The transverse-field Ising model on a 16-site fragment of the face-centred cubic lattice, at Γ = 2

With Pauli matrices on 16 sites, H = C − Γ Σ Xᵢ and C = Σ J ZᵢZⱼ over 37 bonds:
J = 2 on 5–6, 5–7, 6–10, 7–11, 10–12, 11–12
J = 1 on the path 1–2–…–5, the path 12–13–…–16, 1–3, 1–4, 2–4, 3–5, 3–6, 4–6, 5–8, 6–9, 7–9, 8–9, 8–10, 8–11, 9–12, 11–13, 11–14, 12–14, 13–15, 13–16, 14–16
J = −1 on 5–9, 6–8, 8–12, 9–11
Bound the lowest energy E₀.

Bounds are rounded outwards (lower ones down, upper ones up), and the values g(b) are rounded down before they are summed. Errors come from the printed bounds.

C is least, −27, in 72 configurations, such as {1,2,5,9,10,11,13,14} down, which frustrates 1–2, 3–4, 3–6, 4–6, 11–13, 11–14, 13–14, 15–16. So −27 − 16×2 = −59 ≤ E₀ ≤ −32, the energy with every X = 1. Give each site half of its bonds' energy, of size at most ½Σ|J|. Xᵢ anticommutes with that, so E₀ ≥ −4×√(2² + 1.5²) − 6×√(2² + 2.5²) − 2×√(2² + 3²) − 4×√(2² + 4²) ≥ −54.310. That ignores frustration. Sharing out only 0.55C, and bounding the rest by C's minimum, E₀ ≥ −0.45×27 − 4×√(2² + 0.825²) − 6×√(2² + 1.375²) − 2×√(2² + 1.65²) − 4×√(2² + 2.2²) ≥ −52.445.

No off-diagonal element is positive, so E₀ ≥ min Hψ/ψ over configurations, for any ψ > 0 (Barta). Take ψ = r^(C/2) with r = 0.821. If flipping site i raises C by 2bᵢ, then Hψ/ψ = Σ g(bᵢ) with g(b) = −b/2 − 2×0.821ᵇ, which is at least −4.413 at b = 8, −3.613 at 6, −3.247 at 5, −2.909 at 4, −2.607 at 3, −2.349 at 2, −2.142 at 1, −2 at 0, −1.937 at −1, −1.968 at −2, −2.115 at −3, −2.403 at −4, −2.862 at −5, −3.531 at −6, −5.69 at −8. The worst configuration at 9 of the 30 values of C:
C | configurations | down spins of the worst | Hψ/ψ
−27 | 72 | {1,2,5,9,10,11,13,14} | 2g(8) + 2g(6) + 2g(5) + 2g(4) + 8g(1) ≥ −45.5
−25 | 192 | {1,5,9,10,11,13,14} | 2g(8) + 2g(6) + 2g(5) + 2g(4) + g(3) + 4g(1) + 3g(−1) ≥ −45.35
−23 | 128 | {1,5,9,10,11,15} | 2g(8) + 2g(6) + 2g(5) + 2g(4) + 2g(3) + 6g(−1) ≥ −45.2
−19 | 96 | {1,2,5,9,10,11} | 2g(8) + 2g(6) + 2g(5) + 2g(4) + 4g(1) + 4g(−3) ≥ −45.392
−5 | 6572 | {3,9,10,11} | g(8) + 2g(5) + 3g(4) + g(2) + g(1) + 2g(−1) + 5g(−3) + g(−6) ≥ −42.105
5 | 5624 | {6,7,8} | g(8) + g(5) + 3g(4) + g(1) + g(0) + 6g(−3) + 2g(−5) + g(−8) ≥ −44.633
15 | 1114 | {1,7,8} | g(5) + g(3) + 2g(2) + 2g(0) + g(−1) + 5g(−3) + 2g(−5) + 2g(−8) ≥ −44.168
31 | 6 | {8} | g(2) + g(0) + 5g(−3) + 2g(−4) + 5g(−5) + 2g(−8) ≥ −45.42
35 | 2 | {} | 2g(−2) + 4g(−3) + 6g(−5) + 4g(−6) ≥ −43.692
The other 21 values of C give at least −45.348, so Barta's bound is E₀ ≥ −45.5.

The eigenvector certifies −42.89173 ≤ E₀ ≤ −42.89172. It has mean X ≈ 0.67, and weight ≈ 0.20 on the 72 minima of C. Optimized Barta and Rayleigh bounds, with sizes counted after symmetry, and errors from that upper end relative to the 10.89172 that it gains below −32:
  log ψ ∝ C (1 parameter, 0.1 s): −45.488 (24%) and −42.175 (6.6%)
  a weight per bond (10 parameters, 0.3 s): −43.984 (10%) and −42.546 (3.2%)
  + ZᵢZⱼ at distance 2 (17 parameters, 0.7 s): −43.401 (4.7%) and −42.772 (1.1%)
  + all ZᵢZⱼ (25 parameters, 0.8 s): −43.355 (4.3%) and −42.779 (1.0%)
  + any function of each bᵢ (40 parameters, 6 s): −42.953 (0.56%) and −42.8860 (0.053%)
Minimizing ⟨H⟩ subject only to ⟨O†O⟩ ≥ 0 needs no enumeration. It gives −43.470 (5.3%; 80 moments) with O spanned by 1 and single Paulis, −43.470 (5.3%; 235 moments, 0.1 s) with bond ZZ too and −42.926 (0.31%; 1727 moments, 5 s) with all bond strings.

The two simple lower bounds at other fields, each retuned, with wC shared out among the sites and the rest bounded by C's minimum:
Γ | w | anticommutation ≥ | r | Barta ≥ | E₀ ≤
0.25 | 0.05 | −30.24 | 0.602 | −28.35 | −27.69
1 | 0.3 | −39.73 | 0.7411 | −34.50 | −33.20
3 | 0.85 | −65.16 | 0.867 | −58.62 | −54.55
10 | 1 | −166.26 | 0.9518 | −164.16 | −161.41